The vertical singlet–triplet gap of adenine, by partitioning

Adenine, C₅H₅N₅, has the SMILES Nc1ncnc2[nH]cnc12, whose order numbers its heavy atoms. It is held planar, with these (y, z) in Å: N1 (1.88, −1.70), C2 (0.63, −1.17), N3 (−0.43, −2.00), C4 (−1.66, −1.46), N5 (−2.01, −0.17), C6 (−0.93, 0.62), N7 (−0.88, 2.00), C8 (0.46, 2.34), N9 (1.26, 1.31), C10 (0.41, 0.22), H on N1 (1.98, −2.71), H on N1 (2.69, −1.10). The other hydrogens lie on the outer bisectors, with C–H = 1.09 Å and N–H = 1.01 Å. Ĥ is the Coulomb Hamiltonian of 8 of its 12 valence π electrons (62 electrons in all are frozen) in 8 orbitals: π₃² π₄² π₅² π₆² of Hartree–Fock (RHF) in 6-31G, and the 4 virtual π combinations closest to the STO-3G space. Its rounded integrals define a finite-basis problem, not the continuum one. Energies are in mEh, with totals counted from E(RHF) = −464.291 Eh. The Fock levels are π₃ −502 (29% on N5), π₄ −426, π₅ −377 (36% on N3), π₆ −315, π₇ 178 (27% on C2), π₈ 210 (32% on C6), π₉ 275 (32% on C8) and π₁₀ 427 (22% on C10). Percentages are uncertified weights of orbitals on atoms and, below, of vectors in excitations i → a of the RHF determinant (only the largest are listed). The active orbitals are then relaxed to minimize the mean energy of the two states below (CASSCF), and keep their names.

Bound G = E(triplet) − E(singlet) between the lowest states of each spin in these orbitals (labels in Cs), from growing sets of perturbatively selected configurations. Bounds are rounded outwards. Widths are taken from the printed bounds; other table entries, intermediate steps and diagnostics use unrounded values.

As an exception, the bounds on G come from the printed bounds on the two energies. The Ritz bound U is rounded up.

Each set starts from the heaviest configuration in its spin's lowest state, as found by an untimed diagonalization. The kept configurations give a Ritz bound U, with residual r. Replacing Ĥ's block among the others by anything smaller gives a lower bound, as a small Schur complement. Two choices are a flat floor q, and a scaled diagonal U + κ(D − U), with D each configuration's mean energy. The best q and κ are found from that whole block, and proved by Cholesky factorizations. For small r, the scaled bound is usually about U − e₂/κ, where e₂ = Σr²/(D − U) is the second-order correction.

The singlet (1764 ¹A′ states) starts from RHF's occupations. Its largest second-order terms are 7.94 (π₅ π₆ → π₇ π₈), 6.19 (π₅² → π₈²) and 4.91 (π₆² → π₇²). With a residual norm of 232.93 and q = 159, the flat bound is 80.31 − √(78.69² + 232.93²) ≈ −165.6.
kept | ms | U | ‖r‖ | q | flat bound | e₂ | κ | scaled bound | state that limits κ
1 | 2000 | 1.7 | 233 | 159 | −165.6 | 66.5 | 0.33 | −131.5 | 33% π₆ → π₈
6 | 1800 | −17.5 | 205 | 166 | −152.1 | 44.4 | 0.37 | −112.3 | 30% π₅ → π₇
28 | 2100 | −41.1 | 157 | 186 | −126.4 | 23.1 | 0.43 | −91.1 | 33% π₅ → π₇
107 | 2100 | −61.3 | 81.0 | 217 | −91.7 | 4.52 | 0.52 | −71.2 | 12% π₆ → π₈
312 | 2400 | −64.9 | 49.7 | 321 | −72.6 | 1.46 | 0.57 | −67.8 | 2.3% π₄² π₆ → π₈² π₉
796 | 3200 | −66.32 | 20.7 | 420 | −67.33 | 0.220 | 0.68 | −66.67 | 5.6% π₄² π₆ → π₈² π₉
With 312 kept, the scaled bound is 1.2 under the uncertified −66.562, and the flat one 6.0. Plain U − e₂ is no bound: with 1 kept it gives −64.8, above that −66.562.

The triplet (2352 ³A′ states) starts from π₆ → π₇. Left outside is a state that is 49% π₆ → π₈, too low for a useful κ. With a residual norm of 234.10 and q = 146, the flat bound is 166.38 − √(20.38² + 234.10²) ≈ −69.
kept | ms | U | ‖r‖ | q | flat bound | e₂ | κ | scaled bound | state that limits κ
1 | 2300 | 186.8 | 234 | 146 | −68.6 | – | – | – | 49% π₆ → π₈
9 | 1700 | 163.3 | 221 | 148 | −68.9 | – | – | – | 58% π₆ → π₈
40 | 3900 | 134.3 | 179 | 169 | −36.0 | 35.1 | 0.18 | 16.7 | 83% π₆ → π₈
132 | 3300 | 112.6 | 128 | 236 | 10.5 | 15.6 | 0.41 | 73.2 | 58% π₆ → π₉
399 | 4400 | 99.0 | 76.0 | 451 | 78.5 | 4.19 | 0.54 | 90.1 | 2.7% π₃ π₄ π₅ → π₈² π₉
1060 | 8300 | 95.0 | 37.1 | 589 | 91.7 | 0.841 | 0.67 | 93.6 | 2.9% π₄² π₅ π₆ → π₇² π₈²
With 399 kept, the scaled bound is 4.0 under the uncertified 94.063, and the flat one 16. Plain U − e₂ is no bound: with 40 kept it gives 99.2, above that 94.063. Ignoring the signs outside the kept 399, as Gershgorin's discs do, would cut κ from 0.54 to −1.41.

Row by row, with the better lower bound, G lies in [−70.3, 318.3], [−51.4, 275.6], [57.8, 225.4], [134.5, 183.8], [155.0, 166.8] and [159.92, 161.67]. The last is [4.351, 4.400] eV, with a width of 1.1% of the uncertified |G| = 160.6 mEh. In this space the singlet is lower, as row 3 is the first to show.